Twelve spin-½ fermions on Haldane's sphere at 2l = 8 with Gaussian repulsion in the n = 1 level, total spin 0

N = 12 spin-½ fermions share the 9 orbitals of one Landau level on a sphere, a finite shell with l = 4. That is the value 2l = (3/4) N − 1 of the singlet ν = 4/3 state. With n_m the number of pairs of angular momentum 2l − m (spin triplets for odd m, singlets otherwise), and Haldane's pseudopotentials V_m as coefficients,
H = 0.817 n₀ + 0.773 n₁ + 0.735 n₂ + 0.702 n₃ + 0.675 n₄ + 0.654 n₅ + 0.638 n₆ + 0.627 n₇ + 0.622 n₈.
These are the rounded values for exp(−r²/18) in the n = 1 Landau level, with r the chord in magnetic lengths ℓ and radius √3. There is no neutralizing background. Bound the lowest energy E with total spin S = 0.

Bounds are rounded outwards (lower ones down, upper ones up), and the certificate's constant down. Gaps come from the printed numbers, and the shares of the excess are rounded to sum to 100%.

The 9 numbers n_m ≥ 0 sum to 66, of which S(S + 1)/2 + 3N(N − 2)/8 = 45 are triplets. Spread evenly over the pair states they give 47.77447, the mean energy of all 2,520 states with S = S_z = 0. The best S = 0 vector in 500 occupation states (0.1 s) gives E ≤ 47.50357. Gaps to the upper bound are given as shares of the 0.27090 gained below that mean.

Minimizing ⟨H⟩ over mean n_m, under conditions that every state obeys, bounds E from below. The rank-k density multipole has the square G_k = 12 + 2 Σ R_k(m) n_m ≥ 0, where the 6j symbol in R_k(m) = 9(−1)^m{4 4 8−m; 4 4 k} makes it a polynomial in x = (8 − m)(9 − m)/40 − 1: R₁ = x, R₂ = (120 x² + 3 x − 40)/77. The spin density gives G′_k = 36 + 2 (Σ_triplet − 3 Σ_singlet) R_k n_m ≥ 0. The six holes form h_m = n_m − (1/3) w_m ≥ 0 pairs in a channel of w_m states, so n₀ ≥ 17/3, n₁ ≥ 15, n₂ ≥ 13/3 and so on.
With G₁ alone, the minimum 47.48376 has n₁ = 84/13, n₂ = 21 and n₃ = 501/13, where R₁ ≈ 0.400, 0.050, −0.250 and G₁ = 0.
With G₁ and G₂ alone, the minimum 47.49305 has n₀ = 777/52, n₃ = 39.75, n₄ = 315/52 and n₇ = 5.25, where R₂ ≈ 0.509, −0.432, −0.149, 0.850 and G₁ = G₂ = 0.
With G₁, …, G₅ alone, the minimum 47.49838 has n₀ = 787/52, n₂ = 97/44, n₃ = 403/12, n₄ ≈ 3.66 and n₅ = 137/12, where R₅ ≈ 0.028, 0.421, −0.295, −0.290, 0.318 and G₁ = G₂ = G₅ = 0.
With G₁, …, G₆ alone, the minimum 47.49947 has n₀ ≈ 11.91, n₁ ≈ 7.53, n₂ ≈ 1.66, n₃ ≈ 25.15, n₄ ≈ 7.43 and n₅ ≈ 12.32, where R₆ ≈ 0.006, −0.053, 0.210, −0.421, 0.360, 0.155 and G₁ = G₂ = G₅ = G₆ = 0.
Each row gives the bound, and the multipole that its minimum violates most (relative to its constant term), both from unrounded n_m.
conditions | E ≥ | gap | worst multipole | time
G_k, k ≤ 1 | 47.48376 | 7.3% | G₂ = −46 | <1 ms
G_k, k ≤ 2 | 47.49305 | 3.9% | G₆ = −17 | <1 ms
G_k, k ≤ 3 | 47.49305 | 3.9% | G₆ = −17 | <1 ms
G_k, k ≤ 4 | 47.49305 | 3.9% | G₆ = −17 | <1 ms
G_k, k ≤ 5 | 47.49838 | 1.9% | G′₁ = −59 | <1 ms
G_k, k ≤ 6 | 47.49947 | 1.5% | G′₁ = −23 | <1 ms
G_k, k ≤ 8 | 47.49985 | 1.4% | G′₁ = −21 | <1 ms
all G_k, G′_k | 47.50027 | 1.2% | all ≥ 0 | 1 ms
+ holes | 47.50117 | 0.89% | all ≥ 0 | 2 ms
Onsager's choice, subtracting the potential's own multipole expansion, gives 47.48356 (gap 7.4%).

A rounded certificate for the full linear program subtracts
0.054342 G₁ + 0.000371 G₂ + 0.000347 G₅ + 0.000144 h₁ + 0.000001 h₆ + 0.000095 h₇ + 0.000981 h₈ + 0.000042 (triplets − 45)
from H, leaving the constant −0.6560564 and pair energies ≥ 0.7296542. So E ≥ 66·0.7296542 − 0.6560564 ≥ 47.50112. The best trial state's excess of 0.00245 over that sits, by unrounded values, in G₅ (44%), G₂ (39%) and h₁ (11%), with the other 6% in smaller terms. The unrounded certificate, which isn't printed, proves the stronger 47.50117.

For cubic O, O†O + OO† has no three-body part, so it constrains the n_m too. Its positivity for O = a†a†a† (T1: 18 blocks up to 3×3, 30 ms) leaves the bound as it is. Adding O = a†a†a (T2: 24 blocks up to 9×9, 50 ms) gives 47.50277 (gap 0.30%). In all, 47.50277 ≤ E ≤ 47.50357, with the lower bound from the run with T2, whose own certificate isn't printed.

The mean n_m at each optimum, and the structure factor from all the unrounded n_m (uncertified):
m | x | spread evenly | linear program | + T1, T2 | best trial
0 | 0.80 | 7.93 | 7.60 | 7.79 | 7.00
1 | 0.40 | 18.75 | 15.00 | 15.00 | 16.98
2 | 0.05 | 6.07 | 4.62 | 5.27 | 5.31
3 | −0.25 | 13.75 | 19.06 | 18.19 | 16.06
4 | −0.50 | 4.20 | 6.78 | 5.45 | 5.76
5 | −0.70 | 8.75 | 7.94 | 8.65 | 8.61
6 | −0.85 | 2.33 | 1.67 | 2.16 | 2.54
7 | −0.95 | 3.75 | 3.00 | 3.16 | 3.35
8 | −1.00 | 0.47 | 0.33 | 0.33 | 0.39
G_k/12 for k = 1, …, 8, linear program: 0, 0, 1.34, 0.72, 0, 0.20, 0.42, 0.48.
+ T1, T2: 0.00, 0.15, 1.17, 0.71, 0.22, 0.18, 0.34, 0.46.
Best trial: 0.00, 0.21, 0.83, 0.48, 0.26, 0.30, 0.45, 0.49.

The same conditions, spin by spin:
S | E ≥ | E ≤
0 | 47.50277 | 47.50357
1 | 47.50279 | 47.50505
2 | 47.50283 | 47.50482
3 | 47.50308 | 47.50967
No spin is excluded for the ground state. A Zeeman term −B S_z forces S = 3 when B > 0.00684.